A three-state model of the dipole moment μ_z of trans-nitrous acid, bounded by hand

trans-Nitrous acid, HONO, is a chain H–O–N–O′ with dihedral angle τ (0° is cis), with z pointing from O to N and H in the yz plane on the +y side. It has O–H = 0.97 Å, O–N = 1.40 Å, O′–N = 1.17 Å, ∠HON = 103°, ∠O′NO = 111° and τ = 180°. Take the Coulomb Hamiltonian Ĥ of 18 electrons (6 more are frozen) in 11 orbitals: 4a′² 5a′² 6a′² 7a′² 8a′² 1a″² 9a′² 2a″² 10a′² of Hartree–Fock (RHF) in cc-pVDZ, and the lowest 2 of the 4 virtual combinations closest to the STO-3G space. A is the dipole moment μ_z, Σqz over all charges q, about the centre of nuclear charge (in D).

Keep only the RHF determinant Φ and the normalized parts 1a″² → 3a″² of ĤΦ and 2a″ → 3a″ of AΦ. In that order, rounding defines a finite model. With rows separated by semicolons, the energy above Φ's, in 0.01 Eh, is
H = [0, 13, 0; 13, 100, 2; 0, 2, 44],
and A = −0.771 + 0.1B, with
B = [0, 0, 26; 0, −33, 0; 26, 0, −42].
Enclose ⟨B⟩ in the lowest eigenvector ψ of H, whose eigenvalue is E₀. Bounds are rounded outwards.

The bounds on s² and 2sΔ, and the second proof's energy U, are rounded up before they are used. Widths and the percentage come from the printed numbers.

Without its first row and column, H has Gershgorin discs that start at 100 − 2 = 98 and 44 − 2 = 42. By interlacing, its second eigenvalue is at least β = 42. The discs of B give −68 ≤ B ≤ 26. A trial vector with mean energy U and variance σ² is within an angle of ψ whose sine s obeys s² ≤ σ²/(σ² + (β − U)²). If B has mean b and variance Δ² in it, splitting ψ along and across it gives b − 2sΔ − s²(b + 68) ≤ ⟨B⟩ ≤ b + 2sΔ + s²(26 − b).

Φ itself has U = b = 0, σ² = 13² = 169 and Δ² = 26² = 676. So s² ≤ 169/(169 + 42²) ≈ 0.0875, 2sΔ ≤ 15.4, and ⟨B⟩ lies in [−22, 18].

First-order perturbation theory gives (1, −13/100, 0/44), and 20 times that rounds to v = (20, −3, 0). Then v·v = 409, Hv = (−39, −40, −6) and Bv = (0, 99, 520), so U = −660/409 ≈ −1.61369, σ² = 3157/409 − U² ≈ 5.1148, b = −297/409 ≈ −0.726 and Δ² = 280201/409 − b² ≈ 684.6. So s² ≤ 5.1148/(5.1148 + 43.614²) ≈ 0.00269, 2sΔ ≤ 2.72, and ⟨B⟩ lies in [−3.7, 2.1].

Correcting each entry but the first by its residual over H_ii − U gives (20, −3 + 44.8/101.6, 6/45.6), and 5 times that rounds to v = (100, −13, 1). Then v·v = 10170, Hv = (−169, 2, 18) and Bv = (26, 429, 2558), so U = −16908/10170 ≈ −1.6625369, σ² = 28889/10170 − U² ≈ 0.076581, b = −419/10170 ≈ −0.041 and Δ² = 6728081/10170 − b² ≈ 661.6. So s² ≤ 0.076581/(0.076581 + 43.663²) ≈ 4.02×10⁻⁵, 2sΔ ≤ 0.327, and ⟨B⟩ lies in [−0.38, 0.29].

Correcting each entry but the first by its residual over H_ii − U gives (100, −13 + 19.6/101.7, 1 − 19.7/45.7), and 5 times that rounds to v = (500, −64, 3). Then v·v = 254105, Hv = (−832, 106, 4) and Bv = (78, 2112, 12874), so U = −422772/254105 ≈ −1.663768914, σ² = 703476/254105 − U² ≈ 0.00031911, b = −57546/254105 ≈ −0.226 and Δ² = 170206504/254105 − b² ≈ 669.8. So s² ≤ 0.00031911/(0.00031911 + 43.664²) ≈ 1.68×10⁻⁷, 2sΔ ≤ 0.0213, and ⟨B⟩ lies in [−0.248, −0.205].

A second proof needs no gap. If H + λB − L is positive, its mean in ψ gives λ⟨B⟩ ≥ L − E₀ ≥ L − U, with U = −1.66376 from the last v. Each L is just under the lowest eigenvalue of H + λB, found numerically, at the best of 12 round λ of each sign. For λ = 0.001 and L = −1.66404 that matrix is [1.66404, 13, 0.026; 13, 101.63104, 2; 0.026, 2, 45.62204]. Eliminating from the last row up, exactly but shown rounded, leaves [1.664025, 12.99886; 12.99886, 101.543363], and finally 1.664025 − 12.99886²/101.543363 ≈ 3×10⁻⁶. All pivots are positive, so ⟨B⟩ ≥ (−1.66404 + 1.66376)/0.001 = −0.28.

For λ = −0.001 and L = −1.66355 that matrix is [1.66355, 13, −0.026; 13, 101.69655, 2; −0.026, 2, 45.70555]. Eliminating from the last row up, exactly but shown rounded, leaves [1.663535, 13.001138; 13.001138, 101.609033], and finally 1.663535 − 13.001138²/101.609033 ≈ 6×10⁻⁶. All pivots are positive, so ⟨B⟩ ≤ (−1.66355 + 1.66376)/(−0.001) = −0.21.

The first proof's best interval is 1.6 times narrower than the second's. Together they put ⟨B⟩ in [−0.248, −0.21], and this model's ⟨A⟩ in [−0.7958, −0.792] D. Diagonalization (uncertified) gives E₀ = −1.66378, a second eigenvalue of 43.9 against β = 42, and ⟨B⟩ = −0.246, of whose size the width is 15%. With all ¹A′ states of these orbitals, ⟨A⟩ would be −0.79; the bounds cover neither the truncation nor the rounding.